Stacking of close-packed layers, with J₁, J₂, J₃, J₄, J₅ and K

An infinite stack of close-packed layers has each layer in position A, B or C, unlike the one below. Let σᵢ = +1 if the step to layer i is A→B, B→C or C→A, and −1 otherwise. The energy is the sum over i of w = −J₁σᵢ₋₁σᵢ − J₂σᵢ₋₂σᵢ − J₃σᵢ₋₃σᵢ − J₄σᵢ₋₄σᵢ − J₅σᵢ₋₅σᵢ − Kσᵢ₋₅σᵢ₋₃σᵢ₋₂σᵢ. Bound the least energy per layer, E₀, over all sequences, for (J₁, J₂, J₃, J₄, J₅, K) = (−1, 3, −2, −4, −4, −1), (3, −5, −1, −2, 2, −1) and (−6, −5, −5, −2, 2, −5).

Call a layer h if its two neighbours have the same position, and c otherwise. Then σ changes sign exactly at the h layers, so the letters fix every term. A sequence is a walk v → v′ on 16 states, the last four symbols, and w(x) is the cost of appending x. For any function u, u(v′) − u(v) telescopes, so E₀ ≥ min [w + u(v′) − u(v)] over all steps. Any cycle's mean cost is an upper bound, and the best u reaches the minimum mean cycle.

For (−1, 3, −2, −4, −4, −1), no step is cheaper than appending h to cchh, so E₀ ≥ −1 − 3 − 2 − 4 − 4 + 1 = −13. Howard's policy iteration chooses one step p from each state, at first the cheapest. It keeps the best cycle, reroutes the states that miss it, and solves u(v) = w − (cycle mean) + u(v′) along p. The next round takes the steps of least w + u(v′). The table gives each round's p, after rerouting, and its u.

v | w(c) | w(h) | p₁ | u₁ | p₂ | u₂ | p₃ | u₃
cccc | 9 | −9 | h | 0 | h | 0 | h | 0
ccch | −7 | 7 | c | 8/5 | c | 8/5 | c | 8/5
cchc | −11 | 11 | c | 6/5 | c | 6/5 | c | 6/5
cchh | 13 | −13 | h | 116/5 | h | 20 | h | 20
chcc | −9 | 9 | c | 24/5 | c | 24/5 | c | 24/5
chch | 11 | −11 | h | 128/5 | h | 112/5 | h | 112/5
chhc | 3 | −3 | h | 40 | c | 126/5 | h | 20
chhh | −1 | 1 | c | 144/5 | c | 128/5 | c | 128/5
hccc | −1 | 1 | c | 32/5 | c | 32/5 | c | 32/5
hcch | 3 | −3 | c | 58/5 | c | 58/5 | c | 58/5
hchc | −5 | 5 | c | 36/5 | c | 36/5 | c | 36/5
hchh | 7 | −7 | h | 146/5 | h | 26 | h | 26
hhcc | 1 | −1 | h | 18 | c | 74/5 | c | 74/5
hhch | 1 | −1 | h | 178/5 | c | 78/5 | c | 78/5
hhhc | −3 | 3 | c | 112/5 | c | 96/5 | c | 96/5
hhhh | 5 | −5 | c | 174/5 | c | 158/5 | c | 158/5

Gaps are relative to the full range of the energy per layer, from the minimum to the maximum mean cycle, 82/5.
Round 1: repeating (hcccc) = 10H gives E₀ ≤ −37/5. The worst step, hhch → hchc, gives E₀ ≥ 1 + 36/5 − 178/5 = −137/5, a gap of 122%.
Round 2: repeating (hcccc) = 10H gives E₀ ≤ −37/5. The worst step, chhc → hhch, gives E₀ ≥ −3 + 78/5 − 126/5 = −63/5, a gap of 32%.
Round 3: repeating (hcccc) = 10H gives E₀ ≤ −37/5. Take u = u₃. Then no excess Δ = w + u(v′) − u(v) + 37/5 is negative:

v | u | Δ(c) | Δ(h)
cccc | 0 | 82/5 | 0
ccch | 8/5 | 0 | 164/5
cchc | 6/5 | 0 | 198/5
cchh | 20 | 102/5 | 0
chcc | 24/5 | 0 | 116/5
chch | 112/5 | 16/5 | 0
chhc | 20 | 26/5 | 0
chhh | 128/5 | 0 | 72/5
hccc | 32/5 | 0 | 18/5
hcch | 58/5 | 0 | 64/5
hchc | 36/5 | 0 | 138/5
hchh | 26 | 42/5 | 0
hhcc | 74/5 | 0 | 16/5
hhch | 78/5 | 0 | 84/5
hhhc | 96/5 | 0 | 34/5
hhhh | 158/5 | 0 | 12/5

Δ vanishes along ccch → cchc → chcc → hccc → cccc → ccch, which repeats (cccch), the polytype 10H with layers ABCABCBACB, so E₀ = (J₃ + 3J₄ + 5J₅ + 3K − 3J₁ − J₂)/5 = −37/5. No other cycle ties. A cheapest fault, …(cccch) ccch (cccch)…, pays 18/5 on hccc → ccch. Now vary J₂ alone. As E₀ is concave, certificates at the crossings and limits (not shown) prove the whole table.

a ground state | E₀ | range
(ch) = 4H | 5 + J₂ | J₂ ≤ −35/2
(chchh) = 10H | (3J₂ − 10)/5 | −35/2 ≤ J₂ ≤ −15/2
(ccch) = 8H | −13/2 | −15/2 ≤ J₂ ≤ −3/2
(cccch) = 10H | (−34 − J₂)/5 | −3/2 ≤ J₂ ≤ 6
(h) = 2H | −2 − J₂ | J₂ ≥ 6

For (3, −5, −1, −2, 2, −1), no step is cheaper than appending c to hcch, so E₀ ≥ −3 − 5 − 1 − 2 − 2 + 1 = −12.

v | w(c) | w(h) | p₁ | u₁ | p₂ | u₂
cccc | 4 | −4 | h | −14/5 | h | −14/5
ccch | −10 | 10 | c | −22/5 | c | −22/5
cchc | 2 | −2 | h | 0 | h | 0
cchh | −8 | 8 | c | 4 | c | 8/5
chcc | 2 | −2 | h | −14/5 | h | −14/5
chch | −8 | 8 | c | −18/5 | c | −18/5
chhc | 0 | 0 | c | 32/5 | h | 4
chhh | −6 | 6 | c | −12/5 | c | −12/5
hccc | 6 | −6 | h | −24/5 | h | −24/5
hcch | −12 | 12 | c | −32/5 | c | −32/5
hchc | −4 | 4 | c | −6/5 | c | −6/5
hchh | −2 | 2 | c | 10 | h | 26/5
hhcc | 0 | 0 | c | 4/5 | h | −4/5
hhch | −6 | 6 | c | −8/5 | c | −8/5
hhhc | 6 | −6 | h | −2 | h | −2
hhhh | −12 | 12 | c | −42/5 | c | −42/5

Gaps are relative to the full range, 88/5.
Round 1: repeating (hcchc) = 15R gives E₀ ≤ −28/5. The worst step, hchh → chhh, gives E₀ ≥ 2 − 12/5 − 10 = −52/5, a gap of 27%.
Round 2: repeating (hcchc) = 15R gives E₀ ≤ −28/5. Take u = u₂. Then no excess Δ = w + u(v′) − u(v) + 28/5 is negative:

v | u | Δ(c) | Δ(h)
cccc | −14/5 | 48/5 | 0
ccch | −22/5 | 0 | 108/5
cchc | 0 | 24/5 | 0
cchh | 8/5 | 0 | 48/5
chcc | −14/5 | 28/5 | 0
chch | −18/5 | 0 | 112/5
chhc | 4 | 4/5 | 0
chhh | −12/5 | 0 | 28/5
hccc | −24/5 | 68/5 | 0
hcch | −32/5 | 0 | 128/5
hchc | −6/5 | 0 | 36/5
hchh | 26/5 | 12/5 | 0
hhcc | −4/5 | 8/5 | 0
hhch | −8/5 | 0 | 92/5
hhhc | −2 | 64/5 | 0
hhhh | −42/5 | 0 | 88/5

Δ vanishes along chch → hchc → chcc → hcch → cchc → chch, which repeats (cchch), the polytype 15R with layers ABCACBCABACABCB, so E₀ = (3J₂ + 3J₃ − J₁ − J₄ − 5J₅ − K)/5 = −28/5. No other cycle ties. A cheapest fault, …(cchch) cchcchch (cchch)…, pays 24/5 on cchc → chcc. Now vary J₂ alone.

a ground state | E₀ | range
(ch) = 4H | 3 + J₂ | J₂ ≤ −14
(cchch) = 15R | (3J₂ − 13)/5 | −14 ≤ J₂ ≤ −3/2
(ccchch) = 18R | (J₂ − 9)/3 | −3/2 ≤ J₂ ≤ 0
(ccch) = 8H | −3 | 0 ≤ J₂ ≤ 2
(c) = 3C | −1 − J₂ | J₂ ≥ 2

For (−6, −5, −5, −2, 2, −5), no step is cheaper than appending h to cccc, so E₀ ≥ −6 − 5 − 5 − 2 + 2 − 5 = −21.

v | w(c) | w(h) | p₁ | u₁ | p₂ | u₂
cccc | 21 | −21 | h | −72/5 | h | −72/5
ccch | −9 | 9 | c | −6/5 | c | −6/5
cchc | 11 | −11 | h | 0 | h | 0
cchh | 1 | −1 | h | 52/5 | h | 52/5
chcc | 11 | −11 | h | 8/5 | h | 8/5
chch | 1 | −1 | h | 16/5 | h | 16/5
chhc | 1 | −1 | h | 16 | c | 22/5
chhh | 11 | −11 | h | 18/5 | h | 18/5
hccc | 15 | −15 | h | −42/5 | h | −42/5
hcch | −3 | 3 | c | 24/5 | c | 24/5
hchc | −3 | 3 | c | 32/5 | c | 32/5
hchh | 15 | −15 | h | −18/5 | h | −18/5
hhcc | 17 | −17 | h | −22/5 | h | −22/5
hhch | −5 | 5 | c | 46/5 | c | 46/5
hhhc | 15 | −15 | h | 2 | h | 2
hhhh | −3 | 3 | c | 34/5 | c | 34/5

Gaps are relative to the full range, 144/5.
Round 1: repeating (hhhhchcchc) = 10H gives E₀ ≤ −39/5. The worst step, chhc → hhcc, gives E₀ ≥ 1 − 22/5 − 16 = −97/5, a gap of 40%.
Round 2: repeating (hhhhchcchc) = 10H gives E₀ ≤ −39/5. Take u = u₂. Then no excess Δ = w + u(v′) − u(v) + 39/5 is negative:

v | u | Δ(c) | Δ(h)
cccc | −72/5 | 144/5 | 0
ccch | −6/5 | 0 | 142/5
cchc | 0 | 102/5 | 0
cchh | 52/5 | 14/5 | 0
chcc | 8/5 | 44/5 | 0
chch | 16/5 | 12 | 0
chhc | 22/5 | 0 | 58/5
chhh | 18/5 | 86/5 | 0
hccc | −42/5 | 84/5 | 0
hcch | 24/5 | 0 | 82/5
hchc | 32/5 | 0 | 38/5
hchh | −18/5 | 154/5 | 0
hhcc | −22/5 | 104/5 | 0
hhch | 46/5 | 0 | 0
hhhc | 2 | 82/5 | 0
hhhh | 34/5 | 0 | 54/5

Δ vanishes along hhhh → hhhc → hhch → hchh → chhh → hhhh, which repeats (chhhh), the polytype 15R with layers ABCBCBCACACABAB, so E₀ = (3J₁ − J₂ − J₃ + 3J₄ − 5J₅ + 3K)/5 = −39/5. Other cycles, such as (cchchhhhch) = 10H, have no excess either. In all, 11 steps on 10 states lie on such cycles. The largest eigenvalue of their adjacency matrix is the root 1.1010 of x¹⁰ − x⁵ − 1, whose logarithm, 0.096, is the residual entropy per layer. Now vary J₃ alone.

a ground state | E₀ | range
(cch) = 6H | 4 + J₃ | J₃ ≤ −16
(cchch) = 15R | (3J₃ − 12)/5 | −16 ≤ J₃ ≤ −11
(cchchhhhch) = 10H | (J₃ − 34)/5 | −11 ≤ J₃ ≤ −5
(chhhh) = 15R | (−44 − J₃)/5 | −5 ≤ J₃ ≤ 28/3
(chhh) = 8H | (−12 − J₃)/2 | 28/3 ≤ J₃ ≤ 44/3
(chh) = 9R | (4 − 3J₃)/3 | J₃ ≥ 44/3